Diffusion coefficient of a lattice gas whose particles have two internal states

Each site of an infinite chain is empty (0) or holds one particle, in state X or Y. Strings of adjacent sites change at these rates:
X0 ⇌ 0X: 4 both ways
X ⇌ Y: 1/2 both ways
In equilibrium the sites are independent, and 0, X, Y have probabilities 1/3, 1/3, 1/3. Particles are conserved, so there is no gap: if nothing else is conserved, hydrodynamics predicts that a wave of small wave number k relaxes at the rate Dk². Bound the Green–Kubo coefficient D.

Bounds are rounded outwards (lower ones down, upper ones up). Percentages come from the printed bounds, and the one after “at least” is rounded down.

The density is 2/3, and the particle number's variance per site is χ = 2/9. By the Varadhan–Spohn formula, Dχ is the infimum of ΣPc(d + δG)². The sum is over the forward moves, of probability P, rate c and particle displacement d, and δG is the change in any weighted count G of local patterns. G = 0 gives Dχ ≤ (1/9)(4) = 4/9, so D ≤ 2.

Upper bounds. Let N count a pattern, with * for any site. Scaling one count optimally removes b²/A, where b = ΣPc·d·δG and A = ΣPc·δG². For G = N(XY) − N(YX), the flux Pc splits by (d, δG), apart from (0, 0), as (0, −1): 1/27, (0, 1): 1/27, (1, 0): 16/81, (1, 1): 16/81, (1, 2): 4/81. The distinct gains from a pattern of up to 3 sites that contains no 0, alone or less its mirror image:
G | b | A | D ≤
N(XY) | 4/27 | 2/9 | 1.556
N(XXY) | 4/81 | 43/486 | 1.876
N(XY) − N(YX) | 8/27 | 38/81 | 1.158
N(XXY) − N(YXX) | 8/81 | 113/729 | 1.717
Together, N(XY) − N(YX), N(X*Y) − N(Y*X) and N(XYY) − N(YYX) have A = [[342,−144,114], [−144,342,18], [114,18,113]]/729 and b = (8/27, 0, 8/81). The weights −A⁻¹b = (−0.923, −0.407, 0.358) remove b·A⁻¹b, and give D ≤ 0.9293.

Lower bounds. Take other reversible rates a, of either sign, on the same moves, such that forward minus backward rates in a window equal h(window less its last site) − h(window less its first). Then ΣPa·δG = 0 for every G, and Cauchy–Schwarz gives Dχ ≥ (ΣPad)²/Σ(Pa²/c).
With each rule padded to 3 sites (an odd extra site goes on the right), take a = 2 for X00→0X0, 2 for X0X→0XX, 2 for X0Y→0XY, 1 for 0XX→0YX, 1 for 0XY→0YY, −1 for XX0→XY0, −1 for YX0→YY0, and otherwise 0. Then h = 2[X*] − [XX] − [XY] + [YX] + [YY], where brackets test a pattern. So Dχ ≥ (2/9)²/(11/27), and D ≥ 6/11.
With each rule padded to 4 sites (an odd extra site goes on the right), take a = 16 for 0X00→00X0, 16 for 0X0X→00XX, 16 for 0X0Y→00XY, 20 for XX00→X0X0, 20 for XX0X→X0XX, 20 for XX0Y→X0XY, 12 for YX00→Y0X0, 12 for YX0X→Y0XX, 12 for YX0Y→Y0XY, 4 for 0X0X→0Y0X, 5 for 0XX0→0YX0, 8 for 0XXX→0YXX, 8 for 0XXY→0YXY, 7 for 0XY0→0YY0, 8 for 0XYX→0YYX, 8 for 0XYY→0YYY, −9 for XX00→XY00, −5 for XX0X→XY0X, −9 for XX0Y→XY0Y, −3 for XXX0→XYX0, −1 for XXY0→XYY0, −7 for YX00→YY00, −3 for YX0X→YY0X, −7 for YX0Y→YY0Y, −3 for YXX0→YYX0, −1 for YXY0→YYY0, and otherwise 0. Then h = 16[*X*] − 4[X*X] − 5[XX*] + [XXX] − 3[XXY] + 9[XY*] + 3[XYX] − [XYY] + 4[Y*X] − 11[YX*] − [YXX] + 3[YXY] + 7[YY*] − 3[YYX] + [YYY]. So Dχ ≥ (16/9)²/(640/27), and D ≥ 3/5.

Optimizing over all patterns, or all such rates, within a window:
sites | independent choices of a | D ≥ | D ≤ | seconds
2 | 0 | none | 1.158 | <0.01
3 | 2 | 0.5454 | 0.9289 | <0.01
4 | 5 | 0.6000 | 0.8597 | 0.03
5 | 17 | 0.7514 | 0.8413 | 0.3
6 | 50 | 0.7740 | – | 0.3

So 0.7740 ≤ D ≤ 0.8413, a width of 8.0% of the upper bound. The uncorrelated estimate G = 0 is too high by at least 137%. With the same rates at other densities (a on 5 sites, G on 4):
density | bound from G = 0 | D ≥ | D ≤
2/11 | 2.000 | 1.411 | 1.556
2/5 | 2.000 | 1.024 | 1.177
6/7 | 2.000 | 0.6227 | 0.6980
18/19 | 2.000 | 0.5737 | 0.6353